Borromean windows of AABB and its parts, in two-Yukawa wells

Particles move in the three-dimensional continuum at zero total momentum, with H = Σkᵢpᵢ² + gΣxᵢⱼ v(rᵢⱼ), p = −i∇ and v(r) = 2 exp(−3r)/r − exp(−r)/r. Here k = ħ²/2m is 1 for A and 1/4 for B, and x is 1.3 for AA, 1 for AB and 0 for BB. Like particles are bosons. For AAB, ABB and AABB, numbered as written, bound the critical g above which H has negative spectrum. Which can be bound while none of their parts is?

Bounds are rounded outwards (lower ones down, upper ones up), which can only narrow a proved window. The table's ratios come from the printed bounds, and are also rounded outwards.

Counting nodes at zero energy shows that p² + gv first binds at g₀ ∈ [2.9453, 2.9454]. So a pair binds at g₀(kᵢ + kⱼ)/x, which is in [4.531, 4.532] for AA and [3.681, 3.682] for AB.
If the kinetic energy T is at least Σaᵢⱼpᵢⱼ², with each pᵢⱼ conjugate to rᵢⱼ, then H ≥ 0 for g ≤ g₀ min(a/x). The naive shares (kᵢ + kⱼ)/(number of bodies − 1) drop each pair's overall motion, and Hall and Post's (kᵢ + kⱼ)(mᵢ + mⱼ)/Σm do not. Better still, take a simplex with squared edges Dᵢⱼ, put (Dⱼₗ − Dᵢₗ)/2Dᵢⱼ of each spectator's pₗ into pᵢⱼ, match T whenever pᵢ = −pⱼ and the rest vanish, and tune D until a is nearly proportional to x. Shares and their equations are exact rationals, used unrounded, and decimals of a/x are rounded down. In the other direction, a trial state has negative energy above g = ⟨T⟩/⟨−Σxv⟩.

AAB. For AA and AB, the naive a/x = (10/13, 5/8) gives 1.840, and Hall and Post's (20/39, 25/24) gives only 1.510. Edges D₁₂ = 25 and D₁₃ = 18 give p₁₂ = (p₁ − p₂)/2 and p₁₃ = (p₁ − p₃)/2 − (7/36)p₂. Matching needs
a₁₂ + 0.9645 a₁₃ ≈ 2
(1/4) a₁₂ + 1.0934 a₁₃ ≈ 1.25
so T ≈ 1.151 p₁₂² + 0.8800 (p₁₃² + p₂₃²). Now a/x ≥ (0.8855, 0.8800), and nothing binds up to 2.591.

ABB. For AB, the naive a/x = 5/8 gives 1.840, and Hall and Post's 25/36 gives 2.045. Edges D₁₂ = 301 and D₂₃ = 300 give p₁₂ = (p₁ − p₂)/2 − (1/602)p₃ and p₂₃ = (p₂ − p₃)/2. Matching needs
1.2517 a₁₂ + (1/4) a₂₃ ≈ 1.25
0.4967 a₁₂ + a₂₃ ≈ 0.5
so T ≈ 0.9978 (p₁₂² + p₁₃²) + 0.004415 p₂₃². Now a/x ≥ 0.9977, and nothing binds up to 2.938.

AABB. For AA and AB, the naive a/x = (20/39, 5/12) gives 1.227, and Hall and Post's (4/13, 5/8) gives only 0.906. Edges D₁₂ = 49, D₁₃ = 39 and D₃₄ = 33 give p₁₂ = (p₁ − p₂)/2, p₁₃ = (p₁ − p₃)/2 − (5/39)p₂ − (1/13)p₄ and p₃₄ = (p₃ − p₄)/2. Matching needs
a₁₂ + 1.5786 a₁₃ ≈ 2
(1/4) a₁₂ + 1.4737 a₁₃ + (1/4) a₃₄ ≈ 1.25
0.7160 a₁₃ + a₃₄ ≈ 0.5
so T ≈ 0.9039 p₁₂² + 0.6944 (p₁₃² + p₁₄² + p₂₃² + p₂₄²) + 0.002831 p₃₄². Now a/x ≥ (0.6952, 0.6943), and nothing binds up to 2.044.

Sums of correlated Gaussians (their number and time in brackets) give upper bounds. The last column is the critical g relative to the g at which one of the cluster's pairs first binds, so it is at most 1.
cluster | critical g ≥ | ≤, small basis | ≤, large basis | ratio
AAB | 2.591 | 3.142 (8, 0.2 s) | 3.111 (32, 1.6 s) | [0.703, 0.846]
ABB | 2.938 | 3.438 (8, 0.2 s) | 3.394 (32, 1.3 s) | [0.797, 0.923]
AABB | 2.044 | 2.607 (10, 0.6 s) | 2.593 (48, 15 s) | [0.555, 0.705]
AAB is bound with no bound part for 3.111 < g ≤ 3.681. ABB is bound with no bound part for 3.394 < g ≤ 3.681. AABB has negative spectrum before any pair does, but AAB is only excluded up to 2.591, so which of them binds first is undecided.